Randomly cut springs in a harmonic honeycomb lattice: the zero-point energy

Atoms of mass 1 on the infinite honeycomb lattice have one displacement x each. A site has 3 neighbours. A bond costs ½K(x_i − x_j)², with K = 1. Independently, with probability 1/4, each bond is removed.
Bound the quantum ground-state energy per atom, e, with ħ = 1.

Bounds and ranges, including those in percent, are rounded outwards (lower ends down, upper ends up). Gaps and other percentages come from the printed bounds.

Let ξ = 1 or 0 be the factor on a bond's stiffness, so that ξ_k = ⟨ξᵏ⟩ = 3/4 for every k ≥ 1. With D the force-constant matrix in mass-weighted coordinates, e = ½ tr √D per atom. This is 0.817821 to 0.817855 if every ξ = 1, and 0 if every ξ = 0. It is jointly concave in the ξ's and, as a trace norm, jointly convex in their square roots. By Jensen's inequality, the uniform crystal with ξ = 3/4 gives e ≤ 0.7083, and that with ξ = 9/16 = ⟨√ξ⟩² gives e ≥ 0.6133. The latter is also the energy of two pure domains, up to rounding.

At most μ₀ = 1 mode per atom can have ω > 0. The moments μ_k = tr Dᵏ per atom are sums over closed walks on the springs. Staying on one has the weight K(1/m_i + 1/m_j), and stepping to another at the same atom ±K/m. Using one bond j times brings a factor ξ_j:
μ₁ = 3ξ₁ = 9/4
μ₂ = 6ξ₂ + 6ξ₁² = 63/8
μ₃ = 12ξ₃ + 36ξ₁ξ₂ + 6ξ₁³ = 1017/32
μ₄ = 24ξ₄ + 96ξ₁ξ₃ + 54ξ₂² + 84ξ₁²ξ₂ = 2205/16
μ₅ = 48ξ₅ + 240ξ₁ξ₄ + 300ξ₂ξ₃ + 300ξ₁²ξ₃ + 330ξ₁ξ₂² + 60ξ₁³ξ₂ = 39969/64

Now 2e sums ω over the modes, and μ_k sums ω²ᵏ. By Hölder's inequality, e ≤ ½√(μ₀μ₁) ≤ 0.7500 and e ≥ ½√(μ₁³/μ₂) ≥ 0.6013. Polynomials that are nonnegative for ω ≥ 0 and have no odd power beyond ω, summed over the modes, do better:
(ω − 1)²(ω − 2)²(ω² + 6ω + 11) = ω⁶ − 12ω⁴ + 75ω² − 108ω + 44 ≥ 0, so 216e ≤ 44μ₀ + 75μ₁ − 12μ₂ + μ₃, or e ≤ 0.6946.
ω(ω − 1.5)²(ω − 2)²(244ω³ + 1708ω² + 4309ω + 4116) = 244ω⁸ − 3194ω⁶ + 16155.25ω⁴ − 47655ω² + 37044ω ≥ 0, so 74088e ≥ 47655μ₁ − 16155.25μ₂ + 3194μ₃ − 244μ₄, or e ≥ 0.6463.

Such polynomials with n double roots need the moments up to μ_2n, and the best roots are Gauss nodes. The moments are exact, from an expansion in the fluctuations of ξ with the listed number of terms.
n | μ_2n/μ_(2n−1) | terms | e ≥ | e ≤ | gap/upper bound | seconds from n − 1 to n
2 | 4.34 | 61 | 0.649 | 0.694 | 6.5% | 0.003
3 | 4.67 | 323 | 0.6627 | 0.6840 | 3.1% | 0.003
4 | 4.86 | 1607 | 0.6680 | 0.6804 | 1.8% | 0.007
5 | 4.99 | 7781 | 0.6707 | 0.6788 | 1.2% | 0.02
6 | 5.09 | 36848 | 0.6721 | 0.6779 | 0.86% | 0.2
8 | 5.21 | 790013 | 0.6735 | 0.6769 | 0.50% | 4
9 | 5.26 | 3619812 | 0.67393 | 0.67659 | 0.39% | 26
In all, 0.67393 ≤ e ≤ 0.67659.

The random mixture lies 9.8% to 10.4% above two pure domains. At other probabilities, with n = 8:
probability | μ₁ | μ₂ | e ≥ | e ≤ | excess over domains
0.1 | 2.7 | 10.26 | 0.76411 | 0.76528 | 3.8% to 4.0%
0.5 | 1.5 | 4.5 | 0.48483 | 0.48638 | 18.5% to 19.0%
0.75 | 0.75 | 1.875 | 0.255273 | 0.255324 | 24.85% to 24.89%
0.9 | 0.3 | 0.66 | 0.104572 | 0.104574 | 27.861% to 27.870%